A particle on a graph of seven sites and eight bonds with four leads

A particle hops with amplitude −1 along the bonds 1–2, 2–3, 2–4, 3–4, 3–5, 4–5, 4–6, 6–7, and along semi-infinite chains: one at site 2, one at site 4, one at site 5 and one at site 6. The graph's sites have energies ε, and the chains' sites 0. Is the bottom of the spectrum, E₀, a bound state below the band edge −2?
  (a) ε = (2, 0, 3, 1, 2, 2, 1)
  (b) ε = (0, −1, 0, 0, 1, 1, 0)
  (c) ε = (0, 0, 0, 0, 0, 0, −1)
  (d) ε = (0, 0, −1, −1, −1, 0, 0)

Bounds are rounded outwards (lower ones down, upper ones up). Percentages come from the rounded numbers as printed.

(a) No hopping is positive, so for any positive ψ, H minus the ratios Hψ/ψ is a sum of squares. The least ratio is therefore a lower bound, even if ψ is not normalizable. Let ψ change by a factor x with each step out along a chain, where the ratio is then −x − 1/x. With x = 2/3 and ψ = (7, 28, 12, 23, 10, 8, 3), Hψ on the graph is
  14 − 28 = −14, −7 − 12 − 23 − 56/3 = −182/3, 36 − 28 − 23 − 10 = −25, 23 − 28 − 12 − 10 − 8 − 46/3 = −151/3, 20 − 12 − 23 − 20/3 = −65/3, 16 − 23 − 3 − 16/3 = −46/3, 3 − 8 = −5
The least ratio is −151/69 there and −13/6 outside, so E₀ ≥ −151/69 ≥ −2.1885.

For an upper bound, take x = 2/3 and ψ = (2, 9, 4, 7, 3, 2, 1). A chain at site i has the amplitudes ψᵢx, ψᵢx², …, which add ψᵢ²x²/(1 − x²) to the squared norm and −2ψᵢ²x/(1 − x²) to the energy. Over the chains Σψᵢ² = 143, so ⟨H⟩ = [−2(18 + 36 + 63 + 28 + 12 + 21 + 14 + 2) + 8 + 48 + 49 + 18 + 8 + 1 − 143·(12/5)]/[164 + 143·(4/5)] = −749/348 ≤ −2.1522. As that is below −2, the particle binds.

Hence −2.1885 ≤ E₀ ≤ −2.1522, a gap of 24% of the trial state's binding energy (2.1522 − 2 = 0.1522). Numerically (uncertified) E₀ ≈ −2.1575, so the lower bound has 85% of the slack.

(b) With x = 4/11 and ψ = (10, 30, 21, 25, 12, 8, 3), Hψ is
  −30, −30 − 10 − 21 − 25 − 120/11 = −1066/11, −30 − 25 − 12 = −67, −30 − 21 − 12 − 8 − 100/11 = −881/11, 12 − 21 − 25 − 48/11 = −422/11, 8 − 25 − 3 − 32/11 = −252/11, −8
The least ratio is −533/165 there and −137/44 outside, so E₀ ≥ −533/165 ≥ −3.2304.

For an upper bound, take x = 1/3 and ψ = (2, 7, 5, 6, 3, 2, 1). Over the chains Σψᵢ² = 98, so ⟨H⟩ = [−2(14 + 35 + 42 + 30 + 15 + 18 + 12 + 2) − 49 + 9 + 4 − 98·(3/4)]/[128 + 98·(1/8)] = −54/17 ≤ −3.1764. As that is below −2, the particle binds.

Hence −3.2304 ≤ E₀ ≤ −3.1764, a gap of 4.6% of the trial state's binding energy (3.1764 − 2 = 1.1764). Numerically E₀ ≈ −3.1848, so the lower bound has 84% of the slack.

(c) With x = 3/8 and ψ = (8, 23, 24, 30, 20, 14, 7), Hψ is
  −23, −8 − 24 − 30 − 69/8 = −565/8, −23 − 30 − 20 = −73, −23 − 24 − 20 − 14 − 45/4 = −369/4, −24 − 30 − 15/2 = −123/2, −30 − 7 − 21/4 = −169/4, −7 − 14 = −21
The least ratio is −123/40 there and −73/24 outside, so E₀ ≥ −3.075.

For an upper bound, take x = 3/8 and ψ = (2, 7, 7, 9, 6, 4, 2). Over the chains Σψᵢ² = 182, so ⟨H⟩ = [−2(14 + 49 + 63 + 63 + 42 + 54 + 36 + 8) − 4 − 182·(48/55)]/[239 + 182·(9/55)] ≤ −3.0539. As that is below −2, the particle binds.

Hence −3.075 ≤ E₀ ≤ −3.0539, a gap of 2.0% of the trial state's binding energy (3.0539 − 2 = 1.0539). Numerically E₀ ≈ −3.0556, so the lower bound has 92% of the slack.

(d) With x = 2/7 and ψ = (3, 11, 16, 19, 14, 6, 2), Hψ is
  −11, −3 − 16 − 19 − 22/7 = −288/7, −16 − 11 − 19 − 14 = −60, −19 − 11 − 16 − 14 − 6 − 38/7 = −500/7, −14 − 16 − 19 − 4 = −53, −19 − 2 − 12/7 = −159/7, −6
The least ratio is −53/14 there and −53/14 outside, so E₀ ≥ −53/14 ≥ −3.7858.

For an upper bound, take x = 2/7 and ψ = (1, 5, 8, 9, 7, 3, 1). Over the chains Σψᵢ² = 164, so ⟨H⟩ = [−2(5 + 40 + 45 + 72 + 56 + 63 + 27 + 3) − 64 − 81 − 49 − 164·(28/45)]/[230 + 164·(4/45)] ≤ −3.7535. As that is below −2, the particle binds.

Hence −3.7858 ≤ E₀ ≤ −3.7535, a gap of 1.8% of the trial state's binding energy (3.7535 − 2 = 1.7535). Numerically E₀ ≈ −3.7593, so the lower bound has 82% of the slack.